Magnetization steps of spins 1 on a decagonal antiprism

All 20 sites have spin s = 1. H = Σ J Sᵢ·Sⱼ over 40 bonds:
J = 2 on the path 1–2–…–10, the path 11–12–…–20, 1–10, 11–20
J = 1 on 1–11, 1–12, 2–12, 2–13, 3–13, 3–14, 4–14, 4–15, 5–15, 5–16, 6–16, 6–17, 7–17, 7–18, 8–18, 8–19, 9–19, 9–20, 10–11, 10–20
Bound the lowest energy E(S) of each total spin. With M the total Sᶻ, which M are provably the ground state's in H − hM?

Bounds on E(S) are rounded outwards (lower ones down, upper ones up). Gaps, steps and percentages come from the printed numbers.

The polarized state has E(20) = 20×2 + 20×1 = 60. A magnon Σ uᵢS⁻ᵢ lowers this by ε if εuᵢ = Σⱼ J sⱼ(uᵢ − uⱼ). Here Σⱼ J sⱼ is 6 on every site, which leads to ε(ε − 4)(ε − 10)²(ε² − 13ε + 31)²(ε² − 15ε + 55)²(ε⁴ − 20ε³ + 135ε² − 340ε + 205)² = 0. The largest ε is 10 (2-fold). With each spin split into 2s spins 1/2, magnons are bosons whose hard cores and SᶻSᶻ repulsion (J > 0) only raise the energy, so E(20 − k) ≥ 60 − 10k, and ε is the saturation field. A mode with this ε has u = 1 on {1,3,5,7,9} and −1 on {2,4,6,8,10}, and 0 elsewhere.

For S = 14, split H − 10.5M into solvable pieces and their symmetry images, whose minima add up to a lower bound. S(A) sums the spins on the sites A, and a ⊗ b → c gives the sizes of two spins and of their sum. M′ is a piece's own M:
  1.5 S₁·S₂ − 3M′ is least at 1 ⊗ 1 → 1: 1.5×(−1) − 3×1 = −4.5 [20 images]
  0.25 S(1,2,12)² − 1.5M′ is least at spin 2: 0.25×6 − 1.5×2 = −1.5 [20 images]
Bonds in several pieces get their full J: 1.5 + 0.5 = 2 on 1–2; 2×0.5 = 1 on 1–11 (and bonds equivalent by symmetry). The pieces' fields total 2×3 + 3×1.5 = 10.5 on every site. Subtract the squares' s(s+1) terms, 30. The sum is −20×4.5 − 20×1.5 − 30 = −150, so at M = S, E(S) ≥ −150 + 10.5S.

A moment bound minimizes ⟨H⟩ requiring only ⟨O†O⟩ ≥ 0 for spin polynomials O of a given degree (at degree 3, scalars and vectors on connected sites), and that S² acts as S(S+1) in the moments used. From degree 2 it also uses two facts about a sector's lowest state: ⟨[H, Sᵢ·Sⱼ×Sₖ]⟩ = 0, and ⟨[O, [H, O]]⟩ ≥ 0 for O = Σ c Sᵢ·Sⱼ. At S = 14 the sizes are 10 (<0.1 s), 540 (1 s) and 1964 (9 s) moments. Certified bounds on E(S), with the pieces retuned for each S:
S | multiplets | magnons ≥ | pieces ≥ | degree 1 ≥ | degree 2 ≥ | degree 3 ≥ | trial ≤
19 | 19 | 50.00 | 49.50 | 14.99 | 49.07 | 49.92 | 50.00
18 | 190 | 40.00 | 39.00 | 5.49 | 38.66 | 39.91 | 40.16
17 | 1310 | 30.00 | 28.50 | −3.51 | 28.76 | 30.14 | 30.66
16 | 6935 | 20.00 | 18.00 | −12.01 | 19.38 | 20.80 | 21.39
15 | 29,849 | 10.00 | 7.50 | −20.01 | 10.51 | 11.97 | 12.82
14 | 108,186 | 0.00 | −3.00 | −27.51 | 2.16 | 3.65 | 4.46
13 | 338,010 | −10.00 | −13.00 | −34.51 | −5.68 | −4.17 | −3.09
12 | 925,395 | −20.00 | −22.00 | −41.01 | −13.00 | −11.50 | −10.42
11 | 2,246,465 | −30.00 | −31.00 | −47.01 | −19.79 | −18.32 | −17.00
10 | 4,877,300 | −40.00 | −40.00 | −52.51 | −26.06 | −24.65 | −23.33
9 | 9,528,500 | −50.00 | −46.00 | −57.51 | −31.80 | −30.45 | −28.95
8 | 1.7×10⁷ | −60.00 | −52.00 | −62.01 | −37.00 | −35.74 | −34.28
7 | 2.7×10⁷ | −70.00 | −58.00 | −66.01 | −41.66 | −40.50 | −38.90
6 | 3.9×10⁷ | −80.00 | −63.00 | −69.51 | −45.77 | −44.72 | −43.20
5 | 5.1×10⁷ | −90.00 | −67.50 | −72.51 | −49.30 | −48.37 | −46.76
4 | 5.9×10⁷ | −100.00 | −69.00 | −75.01 | −52.26 | −51.43 | −49.98
3 | 6.1×10⁷ | −110.00 | −70.50 | −77.01 | −54.63 | −53.89 | −52.44
2 | 5.4×10⁷ | −120.00 | −72.00 | −78.51 | −56.40 | −55.71 | −54.58
1 | 3.7×10⁷ | −130.00 | −73.50 | −79.51 | −57.53 | −56.90 | −55.94
0 | 1.3×10⁷ | −140.00 | −75.00 | −80.01 | −58.06 | −57.43 | −57.06

Relative to the spectrum's width, about 60 + 57.06 = 117.06, the worst gaps to the trial energies are 71% for magnons (at S = 0), 18% for pieces (at S = 5), 30% for degree 1 (at S = 19), 2.4% for degree 2 (at S = 9) and 1.4% for degree 3 (at S = 5).

M = S is lowest wherever its trial energy − hS is below the lower bound − hS′ of every other spin S′. That proves these steps below saturation:
  M = 0 between h = 0 and −56.9 + 57.06 = 0.16
This, at M = 0, spans 1.6% of the saturation field. The table leaves M = 1, 2, 3, 4, 5, 6, 7, 8, 9, 10, 11, 12, 13, 14, 15, 16, 17, 18 and 19 undecided.